Cutting a C₂₃H₁₇ cation with four hexagons into fragments: lower bounds in the Hubbard model

The neutral parent is C₂₃H₁₇, with the SMILES C=Cc1cccc2c1c([CH]c1ccccc1)cc1ccccc12. Its 23 carbons, numbered in that order, have one π orbital each, and the 26 bonds are 1–2–…–16, 17–18–…–23, 3–8, 7–23, 9–17, 11–16 and 18–23. The Hamiltonian is H = −t Σ hᵢⱼ + U Σ nᵢ↑nᵢ↓, where hᵢⱼ = Σσ (c†ᵢσ cⱼσ + h.c.) hops along a bond. Here t = 1 and U = 4, so energies are in units of t.

We bound E₀, the lowest energy of this finite lattice model with 22 π electrons, using interacting pieces of at most six atoms.

Bounds are rounded outwards (lower ones down, upper ones up), unless marked “about”. Gaps and percentages come from the printed numbers.

From above, the best determinant found, which breaks spin symmetry with |n↑ − n↓| up to 0.87, gives −12.891 and a matrix-product state of bond dimension 300 gives E₀ ≤ −15.972, with a hopping energy of −25.4. For a lower bound, put xᵢ = nᵢ − 1 and qᵢ = xᵢ²/2. Since Σxᵢ = −1, the on-site terms equal 4Σqᵢ − 2, and any multiple μ(Σxᵢ + 1) can be subtracted. If H is cut into pieces, E₀ is at least the sum of their lowest eigenvalues, each taken over all electron numbers N and spins S (Anderson's bound).

Start with the bonds. Each term is shared equally among those of the 26 pieces that contain it. Here μ = −2.4, which leaves a constant of 0.4. Like pieces share a row.

piece | how many | N, S | energy ≥
−h₁₂ + 4q₁ + 2q₂ + 2.4x₁ + 1.2x₂ | 1 | 1, 1/2 | −1.305
−h₂₃ + 2q₂ + (4/3)q₃ + 1.2x₂ + 0.8x₃ | 11 | 2, 0 | −1.350
−h₃₈ + (4/3)(q₃ + q₈) + 0.8(x₃ + x₈) | 5 | 2, 0 | −1.442
−h₄₅ + 2(q₄ + q₅) + 1.2(x₄ + x₅) | 9 | 2, 0 | −1.237

So E₀ ≥ 0.4 − 1.305 − 11×1.350 − 5×1.442 − 9×1.237 = −34.098. The pieces' ground states disagree: ⟨q₂⟩ is 0.158 in {2, 3} but 0.225 in {1, 2} (the symmetry-averaged trial state has 0.098). Moving a little of a term to the piece where it contributes the higher energy raises the sum.

The next table tunes the shares, then adds a free-electron piece that spans the whole graph (its minimum is −Σ|one-electron levels|), and then lets overlapping pieces trade terms Sᵢ·Sⱼ, xᵢxⱼ and longer hops that cancel in the sum. Each entry has its own tuned μ. A piece that lies inside a larger one is dropped. A linking piece is a bond that those rings miss, with its neighbours if that makes at most six.

pieces | how many | atoms in each | equal | tuned | free piece | trades | gap/hopping energy | seconds
bonds | 26 | 2 | −34.08 | −33.83 | −26.27 | −26.27 | 41% | 4.4
stars (an atom and its neighbours) | 22 | 3–4 | −21.38 | −19.50 | −19.50 | −19.33 | 13% | 7.7
connected triples | 36 | 3 | −23.42 | −21.96 | −21.36 | −21.10 | 20% | 15
hexagons with linking pieces | 7 | 5–6 | −19.53 | −18.65 | −18.52 | −18.25 | 9.0% | 18
connected sets of four | 58 | 4 | −23.22 | −18.98 | −18.98 | −18.51 | 10% | 110
bonds with all their neighbours | 25 | 4–6 | −21.07 | −18.47 | −18.47 | −17.95 | 7.8% | 77

For the bonds with all their neighbours, the three steps remove 51%, 0% and 10% of the equal shares' gap. Without the free piece, the tuned bonds do worse than simply dropping U, which gives about −31.26.

Here is a whole certificate on the hexagons with linking pieces, with the shares from the column “free piece” rounded. Here μ = −1.1, which leaves a constant of −0.9. A piece's slack is its mean in the trial state less its bound.

piece | copies | N, S | energy ≥ | slack
−(h₁₂ + h₂₃) − 0.4h₃₄ − 0.5h₃₈ + 4(q₁ + q₂) + 2.8q₃ + 0.5q₄ + 0.65q₈ + 1.1(x₁ + x₂) + 0.5x₃ + 0.1x₄ + 0.15x₈ | 1 | 5, 1/2 | −1.888 | 0.235
−0.6h₃₄ − 0.45h₃₈ − (h₄₅ + h₅₆) − 0.75h₆₇ − 0.4h₇₈ + 1.2q₃ + 3.5q₄ + 4(q₅ + q₆) + 2.05q₇ + 1.55q₈ + 0.6x₃ + x₄ + 1.1(x₅ + x₆) + 0.75x₇ + 0.5x₈ | 1 | 5, 1/2 | −2.675 | 0.315
−0.35h₇₈ − 0.55h₇,₂₃ − 0.25h₈₉ − 0.5h₉,₁₇ − 0.8h₁₇,₁₈ − 0.45h₁₈,₂₃ + 1.95q₇ + q₈ + 0.7q₉ + 3.6q₁₇ + 2.1q₁₈ + 1.85q₂₃ + 0.35(x₇ + x₉ + x₂₃) + 0.3x₈ + 0.95x₁₇ + 0.4x₁₈ | 1 | 6, 0 | −1.901 | 0.616
−0.65h₈₉ − 0.75h₉,₁₀ − 0.45h₉,₁₇ − 0.25h₁₀,₁₁ + 0.8q₈ + 3.1q₉ + 2q₁₀ + 0.25q₁₁ + 0.4q₁₇ + 0.15(x₈ + x₁₁ + x₁₇) + 0.65x₉ + 0.6x₁₀ | 1 | 4, 0 | −1.431 | 0.291
−0.2h₉,₁₀ − 0.75h₁₀,₁₁ − 0.45(h₁₁,₁₂ + h₁₁,₁₆) + 0.2q₉ + 2q₁₀ + 2.6q₁₁ + 0.35(q₁₂ + q₁₆) + 0.1(x₉ + x₁₂ + x₁₆) + 0.5x₁₀ + 0.4x₁₁ | 1 | 4, 0 | −1.258 | 0.201
−0.55(h₁₁,₁₂ + h₁₁,₁₆) − (h₁₂,₁₃ + h₁₃,₁₄ + h₁₄,₁₅ + h₁₅,₁₆) + 1.15q₁₁ + 3.65(q₁₂ + q₁₆) + 4(q₁₃ + q₁₄ + q₁₅) + 0.55x₁₁ + x₁₂ + x₁₆ + 1.1(x₁₃ + x₁₄ + x₁₅) | 1 | 5, 1/2 | −3.168 | 0.087
−0.85h₁₈,₁₉ − 0.35h₁₈,₂₃ − (h₁₉,₂₀ + h₂₀,₂₁) − 0.95h₂₁,₂₂ − 0.8h₂₂,₂₃ + 1.9q₁₈ + 4(q₁₉ + q₂₀ + q₂₁ + q₂₂) + 2.15q₂₃ + 0.7x₁₈ + 1.1(x₁₉ + x₂₀ + x₂₁ + x₂₂) + 0.75x₂₃ | 1 | 5, 1/2 | −3.083 | 0.391
−0.05(h₃₈ + h₉,₁₀ + h₉,₁₇ + h₂₁,₂₂) − 0.25(h₆₇ + h₇₈) − 0.45h₇,₂₃ − 0.1h₈₉ − 0.2(h₁₇,₁₈ + h₁₈,₂₃ + h₂₂,₂₃) − 0.15h₁₈,₁₉ | 1 | free | −2.282 | 0.478

So E₀ ≥ −0.9 − 1.888 − 2.675 − 1.901 − 1.431 − 1.258 − 3.168 − 3.083 − 2.282 = −18.586. The slacks add up to 2.614, which is this certificate's gap, and 24% of that lies in the piece on {7, 8, 9, 17, 18, 23}. The best entry in the table of all the cuts gives −17.95 ≤ E₀ ≤ −15.972.